Where Temple's bound loses for ¹A′, ³A′ and ³A″ in He₂H³⁺ (triangle with sides R and 3R/2 at 90°, R = 1.25 bohr)

Two electrons move in the continuum around fixed nuclei: He(1) is a distance R from He(2) and H is 3R/2 from it, at an angle of 90°, where R = 1.25. In atomic units Ĥ = h₁ + h₂ + 1/r₁₂, with h = −∇²/2 − 2/r_He(1) − 2/r_He(2) − 1/r_H. Energies omit the nuclear repulsion, 4/1.25 + 2/1.875 + 2/2.253 ≈ 5.154. The point group is Cs, with He(1) at (0.84, 0, 0), He(2) at (−0.28, −0.56, 0) and H at (−1.12, 1.12, 0). In each of the sectors ¹A′ (totally symmetric), ³A′ and ³A″ (transforming like z), the levels are E₀ ≤ E₁ ≤ …, with each multiplet counted once. How is a trial function's residual spread over kinetic energy, and what does weighting it gain?

Bounds are rounded outwards (lower ones and ρ down, upper ones up), and gaps and percentages come from the printed numbers. Gaps, w and w·m are rounded up, and shares of ‖r‖² down.

Certified lower bounds on the levels of h include −4.482 (1a′), −3.254 (2a′), −2.410 (3a′), −2.080 (1a″), −1.786 (4a′), −1.301 (2a″) and −1.244 (3a″). Their sums bound the levels of Ĥ, as the repulsion is positive. Bazley's projection, 1/r₁₂ ≥ (Q r₁₂ Q)⁻¹ with Q spanned by the pairs of 36 orbitals, restores part of it:

sector | some low configurations without repulsion | Bazley's E₀ ≥ | Bazley's E₁ ≥
¹A′ | (1a′)² −8.964, 1a′ 2a′ −7.736, 1a′ 3a′ −6.892 | −7.944 | −6.608
³A′ | 1a′ 2a′ −7.736, 1a′ 3a′ −6.892, 1a′ 4a′ −6.268 | −7.043 | −6.343
³A″ | 1a′ 1a″ −6.562, 1a′ 2a″ −5.783, 1a′ 3a″ −5.726 | −5.964 | −5.364

For a normalized ψ of K symmetrized correlated Gaussians, λ = ⟨Ĥ⟩ is an upper bound and r = (Ĥ − λ)ψ is the residual. If λ < ρ ≤ E₁, then (Ĥ − E₀)(Ĥ − ρ) ≥ 0, which gives Temple's E₀ ≥ λ − ‖r‖²/(ρ − λ). Even with half its kinetic energy, h is certified to stay above −6.7. So with T the electrons' kinetic energy and any s > 0, Ĥ + c ≥ (T + s)/2 for c = 13.4 + s/2. Dividing the product by Ĥ + c discounts the residual's short wavelengths, and gives the weighted bound E₀ ≥ λ − μ(ρ + c)/(ρ − λ) for a certified μ ≥ 2⟨r|(T + s)⁻¹|r⟩. Both norms are rounded up far enough to cover the rounding of λ.

Both norms come from m(t) = ⟨r|exp(−tT)|r⟩, in which kinetic energies above about 1/t are damped: ‖r‖² = m(0), and μ must be at least 2∫exp(−st)m(t)dt over t > 0. That integrand is convex, so trapezoids overestimate it, and any μ ≥ Σ w·m will do. The weight w is exp(−st) times the lengths of the intervals beside t, with 2/s for the unbounded one. Each sector's first table has m for several bases, and that sum for the largest, all rounded up. Its second compares some smaller bases' gaps with their error, estimated by the height δ of their λ above the best one.

¹A′ has ρ = −6.608, s = 2 and c = 14.4:

t | m, K = 16 | m, K = 64 | m, K = 256 | w | w·m
0 | 3.23 | 0.851 | 0.124 | 5.00×10⁻⁶ | 6.20×10⁻⁷
5×10⁻⁶ | not computed | not computed | 0.00773 | 2.00×10⁻⁵ | 1.55×10⁻⁷
2×10⁻⁵ | not computed | not computed | 0.00317 | 9.50×10⁻⁵ | 3.02×10⁻⁷
0.0001 | not computed | 0.0940 | 0.00105 | 0.000480 | 5.04×10⁻⁷
0.0005 | 0.868 | 0.0313 | 0.000359 | 0.00190 | 6.83×10⁻⁷
0.002 | 0.368 | 0.0105 | 0.000151 | 0.00947 | 1.43×10⁻⁶
0.01 | 0.123 | 0.00275 | 4.55×10⁻⁵ | 0.0471 | 2.15×10⁻⁶
0.05 | 0.0243 | 0.000574 | 8.66×10⁻⁶ | 0.172 | 1.49×10⁻⁶
0.2 | 0.00423 | 8.82×10⁻⁵ | 1.14×10⁻⁶ | 0.637 | 7.27×10⁻⁷
1 | 0.000365 | 6.54×10⁻⁶ | 7.50×10⁻⁸ | 0.244 | 1.83×10⁻⁸

The sum is at most 8.08×10⁻⁶. With μ = 8.08×10⁻⁶ and λ = −7.8880659 the gap is 8.08×10⁻⁶·7.792/1.2800659 ≤ 0.0000492, against Temple's 0.124/1.2800659 ≤ 0.0969. So E₀ ∈ [−7.8881151, −7.8880659].

K | λ | δ | ‖r‖² | μ | Temple gap/δ | weighted gap/δ
2 | −7.563 | 0.325 | 10.3 | 0.643 | 33 | 16
4 | −7.782 | 0.106 | 8.36 | 0.220 | 67 | 14
8 | −7.850 | 0.0381 | 4.55 | 0.0764 | 96 | 13
32 | −7.8864 | 0.00167 | 2.05 | 0.00410 | 960 | 15
64 | −7.88786 | 0.000206 | 0.851 | 0.000577 | 3228 | 17

³A′ has ρ = −6.343, s = 2 and c = 14.4:

t | m, K = 16 | m, K = 64 | m, K = 256 | w | w·m
0 | 3.63 | 0.800 | 0.138 | 5.00×10⁻⁶ | 6.90×10⁻⁷
5×10⁻⁶ | not computed | not computed | 0.00610 | 2.00×10⁻⁵ | 1.22×10⁻⁷
2×10⁻⁵ | not computed | not computed | 0.00233 | 9.50×10⁻⁵ | 2.22×10⁻⁷
0.0001 | not computed | 0.0855 | 0.000875 | 0.000480 | 4.20×10⁻⁷
0.0005 | 0.896 | 0.0284 | 0.000346 | 0.00190 | 6.58×10⁻⁷
0.002 | 0.327 | 0.00855 | 0.000150 | 0.00947 | 1.43×10⁻⁶
0.01 | 0.114 | 0.00252 | 5.15×10⁻⁵ | 0.0471 | 2.43×10⁻⁶
0.05 | 0.0261 | 0.000608 | 1.10×10⁻⁵ | 0.172 | 1.90×10⁻⁶
0.2 | 0.00416 | 0.000104 | 1.49×10⁻⁶ | 0.637 | 9.50×10⁻⁷
1 | 0.000189 | 6.60×10⁻⁶ | 8.00×10⁻⁸ | 0.244 | 1.96×10⁻⁸

The sum is at most 8.85×10⁻⁶. With μ = 8.87×10⁻⁶ and λ = −7.026574 the gap is 8.87×10⁻⁶·8.057/0.683574 ≤ 0.000105, against Temple's 0.138/0.683574 ≤ 0.202. So E₀ ∈ [−7.026679, −7.026574].

K | λ | δ | ‖r‖² | μ | Temple gap/δ | weighted gap/δ
1 | −6.408 | 0.619 | 11.5 | 0.955 | 286 | 191
2 | −6.662 | 0.365 | 11.6 | 0.601 | 100 | 42
4 | −6.911 | 0.116 | 8.74 | 0.204 | 133 | 25
8 | −6.989 | 0.0376 | 7.18 | 0.0747 | 296 | 25
32 | −7.0250 | 0.00157 | 2.05 | 0.00361 | 1915 | 27

³A″ has ρ = −5.364, s = 5 and c = 15.9:

t | m, K = 16 | m, K = 64 | m, K = 256 | w | w·m
0 | 1.95 | 0.508 | 0.0993 | 2.00×10⁻⁵ | 1.99×10⁻⁶
2×10⁻⁵ | not computed | not computed | 0.00748 | 0.000100 | 7.48×10⁻⁷
0.0001 | not computed | 0.0569 | 0.00312 | 0.000480 | 1.50×10⁻⁶
0.0005 | 0.582 | 0.0207 | 0.00120 | 0.00190 | 2.28×10⁻⁶
0.002 | 0.187 | 0.0102 | 0.000506 | 0.00941 | 4.77×10⁻⁶
0.01 | 0.0588 | 0.00340 | 0.000195 | 0.0457 | 8.92×10⁻⁶
0.05 | 0.0180 | 0.000811 | 5.48×10⁻⁵ | 0.148 | 8.12×10⁻⁶
0.2 | 0.00350 | 0.000136 | 9.52×10⁻⁶ | 0.203 | 1.94×10⁻⁶

The sum is at most 3.03×10⁻⁵. With μ = 3.03×10⁻⁵ and λ = −5.950811 the gap is 3.03×10⁻⁵·10.536/0.586811 ≤ 0.000545, against Temple's 0.0993/0.586811 ≤ 0.170. So E₀ ∈ [−5.951356, −5.950811].

K | λ | δ | ‖r‖² | μ | Temple gap/δ | weighted gap/δ
1 | −5.519 | 0.432 | 4.16 | 0.403 | 62 | 63
2 | −5.700 | 0.251 | 4.79 | 0.263 | 57 | 33
4 | −5.872 | 0.0788 | 4.52 | 0.107 | 113 | 28
8 | −5.927 | 0.0238 | 2.78 | 0.0301 | 207 | 24
32 | −5.9496 | 0.00121 | 1.03 | 0.00215 | 1454 | 32

At most 2.72 m(t) of ‖r‖² can lie at kinetic energies T < 1/t, so the rest lies higher. That share is shown for the largest basis, using a lower bound on its ‖r‖². The table also gives the factors by which the error and the two norms fall as K grows, and the enclosure's width relative to the ionization energy (the ion's ground energy, from a separate trial function, less this level's upper bound: −4.480 + 7.888 = 3.408 for ¹A′, −4.480 + 7.026 = 2.546 for ³A′, −4.480 + 5.950 = 1.470 for ³A″).

sector | share of ‖r‖² | K | δ falls by | μ by | ‖r‖² by | width | seconds for the largest basis
¹A′ | 1 − 2.72·0.00773/0.123 ≥ 82% at T > 200000 | 8 → 64 | 185 | 132 | 5.3 | 0.0014% | 24
³A′ | 1 − 2.72·0.00610/0.137 ≥ 87% at T > 200000 | 4 → 32 | 74 | 57 | 4.3 | 0.0041% | 25
³A″ | 1 − 2.72·0.00748/0.0991 ≥ 79% at T > 50000 | 4 → 32 | 65 | 50 | 4.4 | 0.037% | 31